Completing the square for a cosh-type well in three-dimensional hyperbolic space

(a) A particle in three-dimensional hyperbolic space of curvature −1 has H = −∇² + V with V = cosh⁴r − 4 sech⁶r (ħ²/2m = 1), where r is the distance from a fixed point. E₀ is its lowest energy. Bound E₀ from below by factorizing H, and from above by a trial state.
(b) As in (a), with V = cosh⁴r − 8 sech⁶r.
(c) As in (a), with V = cosh⁴r − 36 sech⁶r.

Bounds are rounded outwards (lower ones down, upper ones up). Gaps, and the percentages by which bounds miss, come from the rounded numbers as printed.

(a) The ground state has no node, so work among radial states. Here ∇²ψ = ψ″ + 2ψ′ coth r, with weight sinh²r. Put y = sech²r ∈ (0, 1], so that y′ = −2y tanh r, tanh²r = 1 − y and V = 1/y² − 4y³.

For real W(r), integrating ‖ψ′ + Wψ‖² by parts gives H = A†A + U, with A = d/dr + W and U = V + div W − W², where div W = W′ + 2W coth r. As A†A ≥ 0, E₀ ≥ inf U, and a number lies under U if the difference can be written with no negative term.

With W = a tanh r, U = 1/y² + 2a − a² + (a² + a)y − 4y³, and inf U is largest near a = 3.23. For W = 3 tanh r,
  div W = 6 + 3y and W² = 9 − 9y
  U = 1/y² − 3 + 12y − 4y³
  y²(U − 6) = 1 − 9y² + 12y³ − 4y⁵ = (1 − y)[y(y − 2/3)²(28/3 + 4y) + (8/3)(y − 85/144)² + 551/7776] ≥ 0
so E₀ ≥ 6.

With W = (a/y + b) tanh r, U = (1 − a²)/y² + (a² − 2ab + 4a)/y + 2ab − b² − a + 2b + (b² + b)y − 4y³, and inf U is largest near a = 0.802 and b = 2.51. For W = (4/(5y) + 5/2) tanh r,
  div W = 16/(5y) + 21/5 + 5y/2 and W² = 16/(25y²) + 84/(25y) + 9/4 − 25y/4
  U = 9/(25y²) − 4/(25y) + 39/20 + 35y/4 − 4y³
  y²(U − 69/10) = 9/25 − 4y/25 − 99y²/20 + 35y³/4 − 4y⁵ = (1 − y)[y(y − 1/2)²(8 + 4y) + (9/4)(y − 2/5)²] ≥ 0
so E₀ ≥ 69/10 = 6.9.

Upper bound. The mean energy of any trial state is at least E₀. The state ψ = (sech r)^a has ⟨yⁿ⁺¹⟩/⟨yⁿ⟩ = 2(a + n − 1)/(2a + 2n + 1), and kinetic energy 3a²/(2a + 1). So ⟨H⟩ = 3a²/(2a + 1) + (2a − 1)(2a − 3)/(4(a − 3)(a − 2)) − 32a(a + 1)(a − 1)/((2a + 1)(2a + 3)(2a + 5)), which has a minimum near a = 4.69, and a = 5 gives E₀ ≤ 75/11 + 21/8 − 256/143 = 8755/1144 < 7.66.

A more flexible state does better. Take ψ = (1 − 2y/3)φ with φ = (sech r)^(11/2), so that ψ′/φ = (5y − 11/2) tanh r. Averaging over the normalized φ², ⟨yⁿ⁺¹⟩/⟨yⁿ⟩ = (2n + 9)/(2(n + 6)), so ⟨1/y²⟩ = 16/7, ⟨1/y⟩ = 10/7, ⟨y⟩ = 3/4, ⟨y²⟩ = 33/56, ⟨y³⟩ = 429/896, ⟨y⁴⟩ = 715/1792 and ⟨y⁵⟩ = 2431/7168. Then
  norm = ⟨1 − 4y/3 + 4y²/9⟩ = 1 − 1 + 11/42 = 11/42
  kinetic = ⟨121/4 − 341y/4 + 80y² − 25y³⟩ = 121/4 − 1023/16 + 330/7 − 10725/896 = 1331/896
  potential = ⟨1/y² − 4/(3y) + 4/9 − 4y³ + 16y⁴/3 − 16y⁵/9⟩ = 16/7 − 40/21 + 4/9 − 429/224 + 715/336 − 2431/4032 = 195/448
and E₀ ≤ (1331/896 + 195/448)/(11/42) = 5163/704 < 7.34.

So 6.90 ≤ E₀ ≤ 7.34, a gap of 4.3% of the zero-point energy (10.2). Numerically (uncertified) E₀ ≈ 7.202. On the same scale the lower bounds 6.00 and 6.90 miss it by 12% and 3.0%, and the upper bounds 7.66 and 7.34 by 4.5% and 1.4%. In the numerical state, and for the last W, ⟨A†A⟩ makes up 3% of E₀ − 69/10 and ⟨U − 69/10⟩ the other 97%.

(b) Put y = sech²r ∈ (0, 1], so that y′ = −2y tanh r, tanh²r = 1 − y and V = 1/y² − 8y³.

With W = a tanh r, U = 1/y² + 2a − a² + (a² + a)y − 8y³, and inf U is largest near a = 3.99. For W = 4 tanh r,
  div W = 8 + 4y and W² = 16 − 16y
  U = 1/y² − 8 + 20y − 8y³
  y²(U − 39/8) = 1 − 103y²/8 + 20y³ − 8y⁵ = (y − 1/2)²(1 − y)(2 + 16y + 8y²) + (9/8)(y − 2/3)² ≥ 0
so E₀ ≥ 39/8 > 4.87.

Upper bound. The state ψ = (sech r)^a has ⟨yⁿ⁺¹⟩/⟨yⁿ⟩ = 2(a + n − 1)/(2a + 2n + 1), and kinetic energy 3a²/(2a + 1). So ⟨H⟩ = 3a²/(2a + 1) + (2a − 1)(2a − 3)/(4(a − 3)(a − 2)) − 64a(a + 1)(a − 1)/((2a + 1)(2a + 3)(2a + 5)), which has a minimum near a = 4.90, and a = 5 gives E₀ ≤ 75/11 + 21/8 − 512/143 = 6707/1144 < 5.87.

A more flexible state does better. Take ψ = (1 − y/2)φ with φ = (sech r)^(11/2), so that ψ′/φ = (15y/4 − 11/2) tanh r. Averaging over the normalized φ², ⟨yⁿ⁺¹⟩/⟨yⁿ⟩ = (2n + 9)/(2(n + 6)), so ⟨1/y²⟩ = 16/7, ⟨1/y⟩ = 10/7, ⟨y⟩ = 3/4, ⟨y²⟩ = 33/56, ⟨y³⟩ = 429/896, ⟨y⁴⟩ = 715/1792 and ⟨y⁵⟩ = 2431/7168. Then
  norm = ⟨1 − y + y²/4⟩ = 1 − 3/4 + 33/224 = 89/224
  kinetic = ⟨121/4 − 143y/2 + 885y²/16 − 225y³/16⟩ = 121/4 − 429/8 + 29205/896 − 96525/14336 = 5093/2048
  potential = ⟨1/y² − 1/y + 1/4 − 8y³ + 8y⁴ − 2y⁵⟩ = 16/7 − 10/7 + 1/4 − 429/112 + 715/224 − 2431/3584 = −751/3584
and E₀ ≤ (5093/2048 − 751/3584)/(89/224) = 32647/5696 < 5.74.

So 4.87 ≤ E₀ ≤ 5.74, a gap of 6.9% of the zero-point energy (12.6). Numerically (uncertified) E₀ ≈ 5.642. On the same scale the lower bound misses it by 6.1%, and the upper bounds 5.87 and 5.74 by 1.8% and 0.78%. In the numerical state, ⟨A†A⟩ makes up 21% of E₀ − 39/8 and ⟨U − 39/8⟩ the other 79%.

(c) Put y = sech²r ∈ (0, 1], so that y′ = −2y tanh r, tanh²r = 1 − y and V = 1/y² − 36y³.

With W = ay tanh r, U = 1/y² + (3a − a²)y² + (a² − 36)y³, and inf U is largest near a = 8.98. For W = 9y tanh r,
  div W = 27y² and W² = 81y² − 81y³
  U = 1/y² − 54y² + 45y³
  y²(U + 301/30) = 1 + 301y²/30 − 54y⁴ + 45y⁵ = (y − 5/6)²(211/480 + 15y/4 + 21y² + 45y³) + (121/96)(y − 49/66)² ≥ 0
so E₀ ≥ −301/30 > −10.04.

Upper bound. The state ψ = (sech r)^a has ⟨yⁿ⁺¹⟩/⟨yⁿ⟩ = 2(a + n − 1)/(2a + 2n + 1), and kinetic energy 3a²/(2a + 1). So ⟨H⟩ = 3a²/(2a + 1) + (2a − 1)(2a − 3)/(4(a − 3)(a − 2)) − 288a(a + 1)(a − 1)/((2a + 1)(2a + 3)(2a + 5)), which has a minimum near a = 7.78, and a = 8 gives E₀ ≤ 192/17 + 13/8 − 6912/323 = −1289/152 < −8.48.

So −10.04 ≤ E₀ ≤ −8.48, a gap of 5.9% of the zero-point energy (26.5). Numerically (uncertified) E₀ ≈ −8.522. On the same scale the lower bound misses it by 5.7%, and the upper by 0.16%. In the numerical state, ⟨A†A⟩ makes up 28% of E₀ + 301/30 and ⟨U + 301/30⟩ the other 72%.